Which operators carry a lower bound: one N–F σ bond and three lone pairs of nitrogen trifluoride

Nitrogen trifluoride (F₃N, SMILES FN(F)F, with its heavy atoms numbered from the left). Bond lengths in Å: F1–N 1.36. We keep 8 electrons in 7 localized RHF/6-31G orbitals, and freeze the other 26. Filled in the mean field: 1 = s(F1), 2 = σ(F1–N), 3 = p(F1), 4 = p′(F1). Empty: 5 = σ*(F1–N), 6 = outer p(F1), 7 = outer p′(F1). Outer orbitals lie beyond the valence shells.

Let a_p and b_p remove an up and a down electron from orbital p, and E_pq = a_p†a_q + b_p†b_q. Then H = Σ h_pq E_pq + ½ Σ (pq|rs) (E_pq E_rs − δ_qr E_ps) is defined by these rounded integrals, with h_pq = h_qp and (pq|rs) = (qp|rs) = (rs|pq). Any others are set to zero. That can drop small repulsion integrals, apart from their mean field, which we add to h. With that and the rounding, this H is only a model of the active space. Energies are in millihartree.
h11 = −6794, h22 = −5935, h33 = −6147, h44 = −6170, h55 = −4445, h66 = −3744, h77 = −3744, h12 = −501, h15 = −45, h16 = 51, h24 = −8, h25 = −1265, h37 = 1345, h45 = 50, h46 = 1355, h56 = −5
(11|11) = 966, (11|22) = 656, (11|33) = 863, (11|44) = 869, (11|55) = 586, (11|66) = 710, (11|77) = 711, (22|22) = 831, (22|33) = 693, (22|44) = 695, (22|55) = 731, (22|66) = 584, (22|77) = 585, (33|33) = 902, (33|44) = 818, (33|55) = 603, (33|66) = 678, (33|77) = 740, (44|44) = 913, (44|55) = 604, (44|66) = 743, (44|77) = 682, (55|55) = 714, (55|66) = 520, (55|77) = 521, (66|66) = 655, (66|77) = 595, (77|77) = 655
(12|12) = 58, (13|13) = 160, (14|14) = 162, (15|15) = 63, (16|16) = 43, (17|17) = 43, (23|23) = 46, (24|24) = 46, (25|25) = 221, (26|26) = 15, (27|27) = 15, (34|34) = 45, (35|35) = 26, (36|36) = 19, (37|37) = 174, (45|45) = 26, (46|46) = 176, (47|47) = 19, (56|56) = 16, (57|57) = 16, (67|67) = 30
(11|12) = −26, (11|15) = −62, (11|16) = −9, (11|25) = 225, (11|37) = −226, (11|45) = −8, (11|46) = −228, (22|12) = 70, (22|15) = 74, (22|16) = −5, (22|25) = 77, (22|37) = −150, (22|45) = −5, (22|46) = −150, (33|12) = 40, (33|15) = 8, (33|16) = −8, (33|25) = 211, (33|37) = −237, (33|45) = −8, (33|46) = −213, (44|12) = 40, (44|15) = 8, (44|16) = −8, (44|25) = 214, (44|37) = −213, (44|45) = −9, (44|46) = −242, (55|12) = 35, (55|15) = 59, (55|37) = −131, (55|46) = −131, (66|12) = 25, (66|14) = 8, (66|16) = −7, (66|25) = 156, (66|37) = −156, (66|45) = −5, (66|46) = −167, (77|12) = 25, (77|16) = −6, (77|25) = 156, (77|37) = −166, (77|45) = −6, (77|46) = −158
(12|15) = 54, (12|25) = 28, (12|37) = −16, (12|46) = −17, (13|17) = −46, (13|23) = 44, (13|27) = −11, (13|35) = 22, (13|57) = −26, (14|16) = −46, (14|24) = 44, (14|26) = −10, (14|45) = 22, (14|56) = −27, (15|25) = −15, (15|37) = −9, (15|46) = −9, (16|24) = −12, (16|26) = 9, (16|37) = 5, (16|45) = −13, (16|46) = 7, (16|56) = 6, (17|23) = −12, (17|27) = 9, (17|35) = −13, (17|57) = 6, (23|27) = −10, (23|35) = 29, (23|57) = −21, (24|26) = −10, (24|45) = 30, (24|56) = −21, (25|37) = −104, (25|45) = −5, (25|46) = −105, (26|45) = −13, (26|56) = 10, (27|35) = −13, (27|57) = 11, (34|36) = −13, (34|47) = −13, (34|67) = 31, (35|57) = −15, (36|47) = 19, (36|67) = −5, (37|46) = 137, (45|56) = −15, (47|67) = −5

E₀ is the lowest energy of this finite-basis H for 8 electrons with total spin 0. ⟨H⟩ is linear in the moments γ_pq = ⟨E_pq⟩ and Γ(pq|rs) = ⟨E_pq E_rs⟩ − δ_qr γ_ps, the spin-free one- and two-electron reduced density matrices (RDMs). As H is real, we can take the state to be real, with γ_pq = γ_qp and Γ(pq|rs) = Γ(rs|pq) = Γ(qp|sr). Minimizing ⟨H⟩ over all values of the moments that meet a chosen set of necessary conditions is a semidefinite program, and gives a lower bound (the variational 2-RDM method, or bootstrap).

Our operators are the excitations E_pq, the triplet excitations M_pq = √6 b_p†a_q, the singlet pairs S_pq = b_q a_p + b_p a_q, the triplet pairs T_pq = √6 a_q a_p, the hole pairs S† and T†, and c_p = √2 a_p and c†. The square roots only clear fractions. Averaging a state over all directions of its spin leaves γ and Γ unchanged, so we always do so, for trial states too. Then γ and Γ determine the averages of our operators' products. Normal ordering gives
⟨E_pq†E_rs⟩ = δ_pr γ_qs + Γ(qp|rs)
⟨S_pq†S_rs⟩ = Γ(pr|qs) + Γ(ps|qr)
⟨T_pq†T_rs⟩ = Γ(pr|qs) − Γ(ps|qr)
For holes, add 2δ_pq w_rs + 2δ_rs w_pq − δ_ps w_rq − δ_rq w_ps to each Γ(pq|rs), where w = δ − γ.

The N-representability conditions that we impose are:
- Sum rules, two for the number of electrons and one for the total spin: Σ γ_pp = 8, Σ_r Γ(pq|rr) = 7γ_pq and Σ_r Γ(pr|rq) = −2γ_pq.
- Box bounds: 0 ≤ γ_pp ≤ 2, 0 ≤ Γ(pp|qq) ≤ 4, and any other γ is within ±1 and Γ within ±2.
- ⟨A†A⟩ ≥ 0 for each single operator A above.
- The square O†O has ⟨O†O⟩ ≥ 0 for every real combination O of the operators in a chosen basis, so that their moment matrix ⟨A†B⟩ is positive semidefinite. It has a block for each type of operator, and the constant 1 counts as type E. Complete blocks give the P (S, T), Q (S†, T†) and G (E, M) conditions.

This H is small enough to diagonalize, so we do that first. To make a trial state, we take the main kets of the exact lowest state, and optimize and round their amplitudes. This trial state, which we don't normalize, gives an upper bound. In its kets, pq creates the singlet pair a_p†b_q† + a_q†b_p†, and pp creates a_p†b_p†.
ψ = 500|11 22 33 44⟩ − 56|11 33 44 55⟩ − 23|11 22 33 66⟩ − 23|11 22 44 77⟩ − 14|12 33 44 55⟩ − 13|11 22 37 46⟩ − 12|22 33 44 55⟩ + 11|11 25 33 46⟩ + 11|11 25 37 44⟩ − 7|11 22 33 55⟩ − 7|11 22 44 55⟩ − 4|11 25 33 44⟩ − 4|22 33 44 66⟩ − 4|22 33 44 77⟩ − 3|11 22 33 77⟩ + 3|11 22 34 67⟩ − 3|11 22 44 66⟩ − 3|11 23 44 57⟩ − 3|11 24 33 56⟩ + 3|11 33 55 66⟩ + 3|11 44 55 77⟩ + 2|11 22 66 77⟩ + 2|11 37 46 55⟩ + 2|16 22 33 45⟩ + 2|17 22 35 44⟩ − |11 25 37 66⟩ − |11 25 46 77⟩
Its energy is U ≈ −29218.218, and its correlation energy, counted from its first ket, is 80. The orbitals hold 2.00, 1.97, 1.99, 1.99, 0.03, 0.01 and 0.01 electrons. By the gap we mean U minus the lower bound, and by a gain or loss a rise or fall of the lower bound. We also use E₀ to judge our progress and decide when to stop.

We start with all 211 operators in the basis. The bound is then −29221.42, and the gap is 3.20. Adding the T1 and T2 conditions as well, ⟨O†O + OO†⟩ ≥ 0 for every cubic O, would leave 0.981. The question is which of our operators the bound needs, if we let the gap grow to a limit of about 13. Choices are made before rounding, and ties or very near ties are broken arbitrarily. Gains, losses and computed bounds follow from the rounded gaps, so a very small gain or loss shows as zero. Moments, matrix entries, weights and other diagnostics are each rounded from unrounded values, so they can disagree in the last digits, or show as zero when small. Numbers are computed in floating point unless they are called proved. Proved bounds are rounded outwards, and the windows between them come from the printed numbers, as do percentages. By the minimizer we mean the optimal moments, taken near their analytic centre if they aren't unique.

Leaving aside the smallest blocks:
block | operators | gap without it | gap with no other block
E | 50 | 309 | 75.5
M | 49 | 8.97 | 412
S | 28 | 5.17 | 6547
S† | 28 | 11.70 | 4931
T | 21 | 3.54 | 16669
T† | 21 | 3.80 | 16280

The dual solution is a certificate: it writes ⟨H⟩ as the bound plus nonnegative terms, such as weighted squares. A term's slack is its value in ψ, so the slacks add up to the gap and show where the bound, or ψ, falls short. In a tight certificate, an operator's square can therefore have a large weight only if the operator nearly annihilates ψ. A certificate's split into squares isn't unique, so squares that we quote in different places can come from different splits.

These are some of the certificate's main squares:
weight | operator | slack
716 | E37 + 0.34 E46 − 0.17 E25 + 0.09 E64 + … | 0.46
631 | E46 − 0.13 E25 + 0.07 E73 − 0.06 E52 + … | 0.25
463 | E25 − 0.16 E55 − 0.15 E22 + 0.12 E52 + … | 0.42
186 | M77 + M66 + 0.97 M55 + 0.96 M33 + … | 0.19
147 | E67 + 0.9 E43 − 0.76 E76 − 0.7 E34 + … | 0.04
110 | M46 + 0.99 M37 − 0.48 M15 − 0.18 M25 + … | 0.09
69 | S12† + 0.74 S22† + 0.59 S33† + 0.58 S44† + … | 0.04
50 | S55 − 0.24 S25 + 0.11 S22 − 0.08 S56 + … | 0.07
42 | M25 + 0.49 M55 − 0.46 M15 − 0.44 M12 + … | 0.08
To see why E37 and E64 go together, note that E37|11 22 37 46⟩ = 2 E64|11 22 33 44⟩ and E37|11 22 34 67⟩ = −E64|11 22 33 44⟩. In ψ, |11 22 37 46⟩, |11 22 34 67⟩ and |11 22 33 44⟩ have amplitudes −13, 3 and 500, so they cancel in E37 + 0.058 E64. Its square averages to 0.0091 in ψ, against 0.016 for E37 alone.
Note that E46|11 22 37 46⟩ = 2 E73|11 22 33 44⟩ and E46|11 22 34 67⟩ = −E73|11 22 33 44⟩. In ψ, |11 22 37 46⟩, |11 22 34 67⟩ and |11 22 33 44⟩ have amplitudes −13, 3 and 500, so they cancel in E46 + 0.058 E73. Its square averages to 0.0091 in ψ, against 0.016 for E46 alone.
The sum E22 + E55 counts the electrons in σ(F1–N) and σ*(F1–N) together, and that number fluctuates much less than its parts: its variance is 0.0054 in ψ, against 0.063 for E55 alone.

We first remove the whole of blocks c and c†, which leaves a gap of 3.20. We then try removing each operator in turn, and drop E11, E72, M11, M13, M14, M17, M23, M24, M26, M27, M31, M32, M34, M41, M43, M56, M57, M67, M71, M75, M76, S13, S16, S17, S23, S24, S26, S27, S34, S35, S36, S37, S45, S46, S47, S57, S67, S15†, S16†, S17†, S26†, S27†, S34†, S35†, S36†, S45†, S47†, S67†, T12, T13, T14, T17, T23, T24, T25, T26, T27, T34, T35, T36, T45, T47, T56, T57, T67, T13†, T14†, T16†, T17†, T23†, T24†, T26†, T27†, T34†, T35†, T36†, T47†, T57† and T67†, which add little. That leaves a gap of 3.26. From here we remove one operator at a time. Removing an operator is like adding an infinite ε to its diagonal entry in the moment matrix. As ε grows, the bound falls at the rate Z, the operator's diagonal entry in the certificate's Gram matrix. But Z shrinks as other operators take over, at first over the range r = −Z/(dZ/dε). So Zr is a rough guide to the loss. It is usually too low, and far too low if the others can't take over fully. One extra solve gives Z and r for every operator, from the interior-point solver's Hessian on the central path at a barrier weight of gap/200. The first time, we try every removal by solving again. After that we try the four with the least Zr, five at random, and those that lost least when last tried. We take the one that loses least, and the tables show it with a random sample of the others that we tried.

Next we remove these, with the gap after each: M53 → 3.26; M35 → 3.26; M72 → 3.26; S14 → 3.27; M61 → 3.28; S15 → 3.28; M65 → 3.29; E62 → 3.30; the constant → 3.31; T15 → 3.32; T16 → 3.33; T56† → 3.35; M54 → 3.36; M42 → 3.38; M62 → 3.40; T45† → 3.42; S56 → 3.46; M16 → 3.48; E12 → 3.51; E41 → 3.54; M74 → 3.60; M36 → 3.64.

With 96 operators left, the gap is 3.64. We try 13 removals, and show 5.
operator | Z | r | Zr | loss
E31 | 4.0 | 0.0089 | 0.036 | 0.06
E44 | 25 | 0.010 | 0.25 | 1.60
E51 | 0.53 | 1.3 | 0.69 | 1.35
E65 | 2.2 | 0.022 | 0.048 | 1.00
S44 | 0.23 | 2.2 | 0.51 | 0.90
We remove E31, which moves an electron from s(F1) to p(F1).
The new minimizer has Γ(13|36) = −0.013 (0.000 in ψ; coefficient 0 in ⟨H⟩), γ11 = 1.996, γ16 = −0.001, γ66 = 0.012, Γ(13|31) = −1.985 and Γ(36|63) = −0.011. For O = E36 + 0.7 E31,
⟨O†O⟩ = [γ66 + Γ(36|63)] + 0.49[γ11 + Γ(13|31)] + 1.4[γ16 + Γ(13|36)] = 0.0010 + 0.0054 − 0.0196 = −0.0132, against 0.0062 in ψ.

With 95 operators left, the gap is 3.70. We try 11 removals, and show 6.
operator | Z | r | Zr | loss
E21 | 1.3 | 0.027 | 0.035 | 0.95
E56 | 86 | 0.015 | 1.3 | 2.48
E57 | 83 | 0.015 | 1.2 | 2.48
E65 | 2.3 | 0.023 | 0.053 | 0.98
M45 | 2.4 | 0.017 | 0.041 | 0.10
S25 | 4.7 | 0.012 | 0.056 | 0.07
We remove S25, which takes a singlet pair from σ(F1–N) and σ*(F1–N).
The new minimizer has Γ(27|57) = −0.0034 (0.0000 in ψ; coefficient 22 in ⟨H⟩, counting every term with this moment). For A = S77, B = S25, C = S33 and D = S11,
⟨A†A⟩ = 2Γ(77|77) = 0.0096
⟨A†B⟩ = 2Γ(27|57) = −0.0067, ⟨B†B⟩ = Γ(22|55) + Γ(25|52) = 0.015
⟨A†C⟩ = 2Γ(37|37) = −0.181, ⟨B†C⟩ = 2Γ(23|53) = 0.000, ⟨C†C⟩ = 2Γ(33|33) = 3.96
⟨A†D⟩ = 2Γ(17|17) = −0.065, ⟨B†D⟩ = 2Γ(12|15) = 0.00, ⟨C†D⟩ = 2Γ(13|13) = 0.01, ⟨D†D⟩ = 2Γ(11|11) = 3.99
So O = A + 0.4B + 0.05C + 0.02D has ⟨O†O⟩ = −0.0025, against 0.0030 in ψ.

Next we remove these, with the gap after each: M47 → 3.87; M63 → 3.87; M45 → 3.95.

With 91 operators left, the gap is 3.95. We try 12 removals, and show 7.
operator | Z | r | Zr | loss
E21 | 1.4 | 0.024 | 0.034 | 0.95
E32 | 7.6 | 0.0086 | 0.065 | 0.44
E53 | 0.056 | 1.5 | 0.084 | 0.11
E55 | 28 | 0.056 | 1.6 | 19.91
S56† | 0.065 | 1.1 | 0.072 | 0.13
S57† | 0.062 | 1.0 | 0.062 | 0.12
S66† | 0.37 | 3.3 | 1.2 | 2.25
We remove E53, which moves an electron from p(F1) to σ*(F1–N).
The new minimizer has Γ(35|53) = −0.038 (−0.034 in ψ; coefficient 26 in ⟨H⟩) and Γ(17|35) = 0.027 (0.016 in ψ; coefficient −26 in ⟨H⟩). For A = E17, B = E35, C = E53 and D = E71,
⟨A†A⟩ = γ77 + Γ(17|71) = 0.0008
⟨A†B⟩ = Γ(17|53) = −0.00011, ⟨B†B⟩ = γ55 + Γ(35|53) = 0.0017
⟨A†C⟩ = Γ(17|35) = 0.027, ⟨B†C⟩ = Γ(35|35) = −0.045, ⟨C†C⟩ = γ33 + Γ(35|53) = 1.95
⟨A†D⟩ = Γ(17|17) = −0.033, ⟨B†D⟩ = Γ(17|35) = 0.027, ⟨C†D⟩ = Γ(17|53) = 0.00, ⟨D†D⟩ = γ11 + Γ(17|71) = 1.99
So O = A − 0.8B − 0.03C + 0.03D has ⟨O†O⟩ = −0.0014, against 0.0012 in ψ.

With 90 operators left, the gap is 4.06. We try 13 removals, and show 7.
operator | Z | r | Zr | loss
E21 | 1.5 | 0.024 | 0.036 | 0.98
E42 | 7.7 | 0.0071 | 0.055 | 0.29
E65 | 2.4 | 0.026 | 0.062 | 2.24
S13† | 44 | 0.0024 | 0.11 | 0.18
S14† | 45 | 0.0022 | 0.10 | 0.20
S56† | 0.062 | 1.1 | 0.068 | 0.13
S57† | 0.080 | 1.1 | 0.088 | 0.17
We remove S56†, which puts a singlet pair into σ*(F1–N) and outer p(F1).
The new minimizer has Γ(35|36) = 0.05 (0.00 in ψ; coefficient 0 in ⟨H⟩). For A = S24†, B = S33†, C = S56† and D = S77†,
⟨A†A⟩ = 2 − γ22 − γ44 + Γ(22|44) + Γ(24|42) = 0.0009
⟨A†B⟩ = 2Γ(23|43) = −0.0010, ⟨B†B⟩ = 4 − 4γ33 + 2Γ(33|33) = 0.010
⟨A†C⟩ = Γ(25|46) + Γ(26|45) = 0.082, ⟨B†C⟩ = 2Γ(35|36) = 0.090, ⟨C†C⟩ = 2 − γ55 − γ66 + Γ(55|66) + Γ(56|65) = 1.95
⟨A†D⟩ = 2Γ(27|47) = 0.00, ⟨B†D⟩ = 2Γ(37|37) = −0.18, ⟨C†D⟩ = 2Γ(57|67) = 0.00, ⟨D†D⟩ = 4 − 4γ77 + 2Γ(77|77) = 3.96
So O = A + 0.9B − 0.1C + 0.04D has ⟨O†O⟩ = −0.013, against 0.0093 in ψ.

Next we remove T12†, which leaves a gap of 4.34.

With 88 operators left, the gap is 4.34. We try 13 removals, and show 7.
operator | Z | r | Zr | loss
E32 | 8.5 | 0.0083 | 0.071 | 0.48
E71 | 0.11 | 1.4 | 0.15 | 0.23
M15 | 69 | 0.012 | 0.83 | 29.9
S12 | 0.20 | 0.87 | 0.17 | 0.21
S14† | 39 | 0.0029 | 0.11 | 0.16
S33† | 64 | 0.021 | 1.3 | 313
S57† | 0.071 | 1.1 | 0.078 | 0.14
We remove S57†, which puts a singlet pair into σ*(F1–N) and outer p′(F1).
The new minimizer has this moment matrix. For A = S23† and B = S57†,
⟨A†A⟩ = 2 − γ22 − γ33 + Γ(22|33) + Γ(23|32) = 0
⟨A†B⟩ = Γ(25|37) + Γ(27|35) = 0.091, ⟨B†B⟩ = 2 − γ55 − γ77 + Γ(55|77) + Γ(57|75) = 1.95
So O = A − 0.05B has ⟨O†O⟩ = −0.0042, against 0.00057 in ψ.

With 87 operators left, the gap is 4.48. We try 12 removals, and show 6.
operator | Z | r | Zr | loss
E25 | 467 | 0.17 | 79 | 62.2
E32 | 10 | 0.0081 | 0.081 | 0.50
E34 | 100 | 0.0046 | 0.46 | 0.88
E42 | 7.7 | 0.0066 | 0.051 | 0.38
E54 | 0.10 | 2.0 | 0.20 | 0.45
S13† | 34 | 0.0027 | 0.092 | 0.09
We remove S13†, which puts a singlet pair into s(F1) and p(F1).
The new minimizer has Γ(12|33) = 0.010 (0.015 in ψ; coefficient 80 in ⟨H⟩). For A = S13† and B = S23†,
⟨A†A⟩ = 2 − γ11 − γ33 + Γ(11|33) + Γ(13|31) = 0
⟨A†B⟩ = −γ12 + Γ(12|33) + Γ(13|32) = −0.0050, ⟨B†B⟩ = 2 − γ22 − γ33 + Γ(22|33) + Γ(23|32) = 0
So O = A + B has ⟨O†O⟩ = −0.010, against 0.0030 in ψ.

Next we remove these, with the gap after each: S23† → 4.57; S14† → 4.69; S12 → 4.89; E74 → 5.13; S24† → 5.40; E71 → 5.77.

With 80 operators left, the gap is 5.77. We try 12 removals, and show 7.
operator | Z | r | Zr | loss
E21 | 2.9 | 0.021 | 0.061 | 2.81
E32 | 13 | 0.0073 | 0.095 | 4.38
E42 | 11 | 0.0059 | 0.065 | 0.51
E64 | 9.0 | 2.0 | 18 | 38.0
S77† | 0.47 | 4.3 | 2.0 | 38.5
T37 | 131 | 0.0048 | 0.63 | 0.56
T46 | 120 | 0.0048 | 0.58 | 0.56
We remove E42, which moves an electron from σ(F1–N) to p′(F1).
The new minimizer has Γ(24|25) = −0.21 (0.00 in ψ; coefficient 0 in ⟨H⟩), γ22 = 1.97, γ55 = 0.04, Γ(24|42) = −1.95 and Γ(25|52) = 0.00. For O = E42 + 0.9 E25,
⟨O†O⟩ = [γ22 + Γ(24|42)] + 0.81[γ55 + Γ(25|52)] + 1.8Γ(24|25) = 0.02 + 0.03 − 0.38 = −0.33, against 0.040 in ψ.

Next we remove these, with the gap after each: S55 → 6.71; T46† → 7.08; T15† → 7.22.

With 76 operators left, the gap is 7.22. We try 10 removals, and show 6.
operator | Z | r | Zr | loss
E21 | 4.3 | 0.026 | 0.11 | 3.55
E46 | 681 | 0.11 | 75 | 95.9
S11 | 0.12 | 2.8 | 0.34 | 0.46
S44† | 76 | 0.025 | 1.9 | 509
T25† | 145 | 0.00082 | 0.12 | 0.19
T37† | 10 | 0.0066 | 0.066 | 0.19
We remove T25†, which puts a triplet pair into σ(F1–N) and σ*(F1–N).
The new minimizer has γ55 = 0.040 (0.035 in ψ) and Γ(23|57) = 0.006 (0.001 in ψ; coefficient −42 in ⟨H⟩). For A = T25† and B = T37†,
⟨A†A⟩ = 6 − 3γ22 − 3γ55 + Γ(22|55) − Γ(25|52) = 0
⟨A†B⟩ = Γ(23|57) − Γ(27|53) = 0.0058, ⟨B†B⟩ = 6 − 3γ33 − 3γ77 + Γ(33|77) − Γ(37|73) = 0.000
So O = A − B has ⟨O†O⟩ = −0.012, against 0.0013 in ψ.

Next we remove these, with the gap after each: T37† → 7.41; S11 → 7.87; E54 → 8.40; S44 → 8.99; S22 → 9.48.

With 70 operators left, the gap is 9.48. We try 12 removals, and show 8.
operator | Z | r | Zr | loss
E24 | 65 | 0.051 | 3.3 | 13.43
E32 | 19 | 0.0079 | 0.15 | 9.91
E51 | 0.53 | 1.4 | 0.74 | 1.19
M66 | 98 | 0.015 | 1.5 | 3.51
S66 | 20 | 0.0073 | 0.15 | 0.37
S37† | 9.2 | 0.019 | 0.17 | 228.1
T37 | 142 | 0.0067 | 1.0 | 0.85
T46 | 111 | 0.0066 | 0.73 | 0.85
We remove S66, which takes a singlet pair from outer p(F1).
The new minimizer has Γ(67|67) = −0.0025 (0.001 in ψ; coefficient 30 in ⟨H⟩), Γ(66|66) = 0.001 (0.004 in ψ), Γ(33|33) = 1.98, Γ(36|36) = −0.027, Γ(37|37) = −0.088 and Γ(77|77) = 0.0039. For O = S77 + 0.9 S66 + 0.06 S33,
⟨O†O⟩ = 2Γ(77|77) + 1.62Γ(66|66) + 0.0072Γ(33|33) + 3.6Γ(67|67) + 0.24Γ(37|37) + 0.216Γ(36|36) = 0.0078 + 0.0016 + 0.0143 − 0.0090 − 0.0211 − 0.0058 = −0.0122, against 0.010 in ψ.

Next we remove these, with the gap after each: S33 → 10.16; S77 → 10.16.

With 67 operators left, the gap is 10.16. We try 12 removals, and show 8.
operator | Z | r | Zr | loss
E21 | 3.6 | 0.028 | 0.10 | 3.13
E32 | 18 | 0.0084 | 0.15 | 9.95
E35 | 18 | 0.015 | 0.27 | 143.4
M64 | 0.46 | 4.8 | 2.2 | 4.65
S37† | 8.8 | 0.023 | 0.20 | 228.1
S55† | 1.8 | 1.7 | 3.1 | 106.5
S77† | 0.84 | 8.9 | 7.5 | 188.8
T37 | 102 | 0.0039 | 0.40 | 0.76
We remove T37, which takes a triplet pair from p(F1) and outer p′(F1).
The new minimizer has Γ(34|76) = −0.008 (−0.001 in ψ; coefficient 62 in ⟨H⟩). For A = T37 and B = T46,
⟨A†A⟩ = Γ(33|77) − Γ(37|73) = 0
⟨A†B⟩ = Γ(34|76) − Γ(36|74) = −0.0069, ⟨B†B⟩ = Γ(44|66) − Γ(46|64) = 0
So O = A + B has ⟨O†O⟩ = −0.014, against 0.0014 in ψ.

Next we remove these, with the gap after each: T46 → 10.92; M21 → 11.96.

With 64 operators left, the gap is 11.96. We try 13 removals, and show 7.
operator | Z | r | Zr | loss
E32 | 11 | 0.011 | 0.12 | 9.83
E35 | 12 | 0.023 | 0.28 | 143.2
E36 | 162 | 0.0040 | 0.65 | 0.68
E51 | 0.65 | 1.3 | 0.85 | 1.54
M12 | 61 | 0.023 | 1.4 | 8.37
M22 | 41 | 0.017 | 0.70 | 0.91
S25† | 22 | 0.024 | 0.53 | 2.10
We remove E36, which moves an electron from outer p(F1) to p(F1). That makes S66† matter more: its loss rises from 33.3 to 70.5.
The new minimizer has Γ(36|75) = −0.22 (0.00 in ψ; coefficient 0 in ⟨H⟩), γ66 = 0.01, γ77 = 0.01, Γ(36|63) = −0.01 and Γ(57|75) = 0.00. For O = E36 + E57,
⟨O†O⟩ = [γ66 + Γ(36|63)] + [γ77 + Γ(57|75)] + 2Γ(36|75) = 0.00 + 0.01 − 0.44 = −0.43, against 0.011 in ψ.

Every removal that we try now would take the gap past our limit, so we stop. A check of all the removals shows that the cheapest, of M22, would raise it to 13.57. We end with these 63 operators, for which the bound is −29230.86 and the gap is 12.64:
Block E: all but the constant, E11, E12, E31, E36, E41, E42, E53, E54, E62, E71, E72 and E74
Block M: M12, M15, M22, M25, M33, M37, M44, M46, M51, M52, M55, M64, M66, M73, M77
Block S†: S11†, S12†, S22†, S25†, S33†, S37†, S44†, S46†, S55†, S66†, S77†

Losses don't add. Two operators that can stand in for each other lose more together than the sum, and two that need each other lose less. We try a random 40 of the 1227 pairs that share an orbital or a block. These are the three that lose most relative to the sum, the two that lose least, and three more at random:
A | B | without A | without B | without both
E15 | E51 | 6.39 | 1.57 | 21.6
E16 | E76 | 91.1 | 52.1 | 142.7
E17 | E55 | 86.3 | 48.8 | 225.8
E24 | E77 | 15.75 | 13.54 | 27.3
E26 | E32 | 7.11 | 9.69 | 16.75
E35 | E77 | 143.3 | 13.54 | 155.3
E56 | E76 | 24.0 | 52.1 | 64.0
E64 | M46 | 36.9 | 13.95 | 128.5

The sum-of-squares certificate for the conditions that we chose, rounded to rational numbers and verified in exact arithmetic, proves E₀ ≥ −29230.86. These are some of its main squares:
weight | operator | slack
689 | E46 + 0.36 E37 − 0.16 E25 − 0.09 E52 + … | 0.7
598 | E37 − 0.11 E25 + 0.07 E64 − 0.07 E52 + … | 0.4
442 | E25 − 0.21 E55 − 0.16 E22 + 0.11 E52 + … | 0.5
146 | M44 + 0.83 M66 + 0.68 M77 + 0.64 M55 + … | 0.6
134 | M37 + 0.81 M46 − 0.29 M15 − 0.2 M22 + … | 0.6
88 | M25 + 0.3 M55 + 0.16 M22 − 0.12 M52 + … | 0.2
Note that E46|11 25 33 46⟩ = 2 E52|11 22 33 44⟩ and E46|11 24 33 56⟩ = −E52|11 22 33 44⟩. In ψ, |11 25 33 46⟩, |11 24 33 56⟩ and |11 22 33 44⟩ have amplitudes 11, −3 and 500, so they cancel in E46 − 0.05 E52. Its square averages to 0.011 in ψ, against 0.016 for E46 alone.

With the trial state, we have proved −29230.86 ≤ E₀ ≤ −29218.21, a window of 12.65, or 16% of ψ's correlation energy. Our earlier diagonalization gave E₀ ≈ −29219.11, so the lower bound is off by 11.75 and the upper by 0.90.